Traces of powers of H for an Ising model with Dzyaloshinskii–Moriya terms on a triangle

Each site has a spin ½ with Pauli matrices X, Y, Z, and a string is a product of these. From symmetries and four moments of the spectrum, bound the lowest eigenvalue E₀ of
  (a) H = 2Z₁Z₂ + 2Z₁Z₃ + 2Z₂Z₃ + X₁Z₂ − Z₁X₂ + X₁Z₃ − Z₁X₃ + X₂Z₃ − Z₂X₃
  (b) H = Z₁Z₂ + Z₁Z₃ + Z₂Z₃ + X₁Z₂ − Z₁X₂ + X₁Z₃ − Z₁X₃ + X₂Z₃ − Z₂X₃

Bounds are rounded outwards (lower ones down, upper ones up). Percentages come from the rounded numbers as printed.

(a) Let τ be the trace divided by 8, which picks out the constant term. Then τ(H) = 0 and τ(H²) = 4 + 4 + 4 + 1 + 1 + 1 + 1 + 1 + 1 = 18. The commuting pairs give
  2(2Z₁Z₂)(2Z₁Z₃) = 8Z₂Z₃
  2(2Z₁Z₂)(2Z₂Z₃) = 8Z₁Z₃
  2(2Z₁Z₂)(−Z₁X₃) = −4Z₂X₃
  2(2Z₁Z₂)(−Z₂X₃) = −4Z₁X₃
  2(2Z₁Z₃)(2Z₂Z₃) = 8Z₁Z₂
  2(2Z₁Z₃)(−Z₁X₂) = −4X₂Z₃
  2(2Z₁Z₃)(X₂Z₃) = 4Z₁X₂
  2(2Z₂Z₃)(X₁Z₂) = 4X₁Z₃
  2(2Z₂Z₃)(X₁Z₃) = 4X₁Z₂
  2(X₁Z₂)(−Z₁X₂) = −2Y₁Y₂
  2(X₁Z₂)(X₁Z₃) = 2Z₂Z₃
  2(X₁Z₂)(−Z₂X₃) = −2X₁X₃
  2(−Z₁X₂)(−Z₁X₃) = 2X₂X₃
  2(−Z₁X₂)(X₂Z₃) = −2Z₁Z₃
  2(X₁Z₃)(−Z₁X₃) = −2Y₁Y₃
  2(X₁Z₃)(X₂Z₃) = 2X₁X₂
  2(−Z₁X₃)(−Z₂X₃) = 2Z₁Z₂
  2(X₂Z₃)(−Z₂X₃) = −2Y₂Y₃
so H² = 18 + 10Z₂Z₃ + 6Z₁Z₃ − 4Z₂X₃ − 4Z₁X₃ + 10Z₁Z₂ − 4X₂Z₃ + 4Z₁X₂ + 4X₁Z₃ + 4X₁Z₂ − 2Y₁Y₂ − 2X₁X₃ + 2X₂X₃ − 2Y₁Y₃ + 2X₁X₂ − 2Y₂Y₃. Pairing equal strings, τ(H³) = 2·10 + 2·6 + 2·10 + 4 − 4 + 4 + 4 − 4 + 4 = 60 and τ(H⁴) = 18² + 10² + 6² + 4² + 4² + 10² + 4² + 4² + 4² + 4² + 2² + 2² + 2² + 2² + 2² + 2² = 680.

By Samuelson's inequality, a value taken by a fraction w of a list is within √(variance·(1/w − 1)) of its mean. With w = 1/8, E₀ ≥ −√(18·7) = −3√14 ≥ −11.2250. But every term has an even number of spins and the number of sites is odd, so by Kramers' theorem every level is at least double. Then w = 1/4 and E₀ ≥ −3√6 ≥ −7.3485.

The same inequality holds for the spectrum of (H − 3)². For (H − a)², the mean is τ(H²) + a² and the variance is τ(H⁴) − τ(H²)² − 4aτ(H³) + 4a²τ(H²). Here the mean is 18 + 9 = 27 and the variance is 680 − 324 − 720 + 648 = 284. So (E₀ − 3)² ≤ 27 + √(284·3) = 27 + 2√213, and E₀ ≥ −4.496.

The best mixed state proportional to (H − b)² has as its energy the lower root of τ(H²)x² − τ(H³)x − τ(H²)². From 18x² − 60x − 324 = 0, E₀ ≤ −2.8915. To do better, take the state (unnormalized, with Z = 1 on ↑):
  4|↑↑↓⟩ + 5|↑↓↓⟩ + 4|↓↑↑⟩ − 5|↓↓↑⟩ + 2|↓↓↓⟩ on sites 1, 2 and 3, with ⟨X₁Z₂⟩ = ⟨X₁Z₃⟩ = −10/43, ⟨Z₁X₂⟩ = 40/43, ⟨Z₁Z₂⟩ = ⟨Z₂Z₃⟩ = 2/43, ⟨Z₁X₃⟩ = ⟨Z₂X₃⟩ = 10/43, ⟨Z₁Z₃⟩ = −39/43, ⟨X₂Z₃⟩ = −40/43
This gives ⟨H⟩ = 2·(2/43) + 2·(−39/43) + 2·(2/43) − 10/43 − 40/43 − 10/43 − 10/43 − 40/43 − 10/43 = −190/43 ≤ −4.4186.

Hence −4.496 ≤ E₀ ≤ −4.4186, a gap of 1.8% of the trial energy's depth below the spectrum's mean (at 0). Numerically (uncertified) E₀ ≈ −4.4204, so the lower bound has 98% of the slack.

(b) Here τ(H²) = 1 + 1 + 1 + 1 + 1 + 1 + 1 + 1 + 1 = 9. The commuting pairs give
  2(Z₁Z₂)(Z₁Z₃) = 2Z₂Z₃
  2(Z₁Z₂)(Z₂Z₃) = 2Z₁Z₃
  2(Z₁Z₂)(−Z₁X₃) = −2Z₂X₃
  2(Z₁Z₂)(−Z₂X₃) = −2Z₁X₃
  2(Z₁Z₃)(Z₂Z₃) = 2Z₁Z₂
  2(Z₁Z₃)(−Z₁X₂) = −2X₂Z₃
  2(Z₁Z₃)(X₂Z₃) = 2Z₁X₂
  2(Z₂Z₃)(X₁Z₂) = 2X₁Z₃
  2(Z₂Z₃)(X₁Z₃) = 2X₁Z₂
  2(X₁Z₂)(−Z₁X₂) = −2Y₁Y₂
  2(X₁Z₂)(X₁Z₃) = 2Z₂Z₃
  2(X₁Z₂)(−Z₂X₃) = −2X₁X₃
  2(−Z₁X₂)(−Z₁X₃) = 2X₂X₃
  2(−Z₁X₂)(X₂Z₃) = −2Z₁Z₃
  2(X₁Z₃)(−Z₁X₃) = −2Y₁Y₃
  2(X₁Z₃)(X₂Z₃) = 2X₁X₂
  2(−Z₁X₃)(−Z₂X₃) = 2Z₁Z₂
  2(X₂Z₃)(−Z₂X₃) = −2Y₂Y₃
so H² = 9 + 4Z₂Z₃ − 2Z₂X₃ − 2Z₁X₃ + 4Z₁Z₂ − 2X₂Z₃ + 2Z₁X₂ + 2X₁Z₃ + 2X₁Z₂ − 2Y₁Y₂ − 2X₁X₃ + 2X₂X₃ − 2Y₁Y₃ + 2X₁X₂ − 2Y₂Y₃. Pairing equal strings, τ(H³) = 4 + 4 + 2 − 2 + 2 + 2 − 2 + 2 = 12 and τ(H⁴) = 9² + 4² + 2² + 2² + 4² + 2² + 2² + 2² + 2² + 2² + 2² + 2² + 2² + 2² + 2² = 161.

With w = 1/8, E₀ ≥ −√(9·7) = −3√7 ≥ −7.9373. Again every level is at least double. Then w = 1/4 and E₀ ≥ −3√3 ≥ −5.1962.

The same inequality holds for the spectrum of (H − 2)². Here the mean is 9 + 4 = 13 and the variance is 161 − 81 − 96 + 144 = 128. So (E₀ − 2)² ≤ 13 + √(128·3) = 13 + 8√6, and E₀ ≥ −3.7093.

From 9x² − 12x − 81 = 0, E₀ ≤ 2/3 − √85/3 ≤ −2.4065. To do better, take the state:
  |↑↑↑⟩ − 3|↑↑↓⟩ − 5|↑↓↓⟩ − 6|↓↑↑⟩ + 7|↓↓↑⟩ − 4|↓↓↓⟩ on sites 1, 2 and 3, with ⟨X₁Z₂⟩ = ⟨X₁Z₃⟩ = −13/34, ⟨Z₁X₂⟩ = 57/68, ⟨Z₁Z₂⟩ = 7/68, ⟨Z₁X₃⟩ = ⟨Z₂X₃⟩ = 25/68, ⟨Z₁Z₃⟩ = −3/4, ⟨X₂Z₃⟩ = −57/68, ⟨Z₂Z₃⟩ = 5/34
This gives ⟨H⟩ = 7/68 − 3/4 + 5/34 − 13/34 − 57/68 − 13/34 − 25/68 − 57/68 − 25/68 = −125/34 ≤ −3.6764.

Hence −3.7093 ≤ E₀ ≤ −3.6764, a gap of 0.89% of the trial energy's depth below the spectrum's mean (at 0). Numerically E₀ ≈ −3.6858, so the lower bound has 71% of the slack.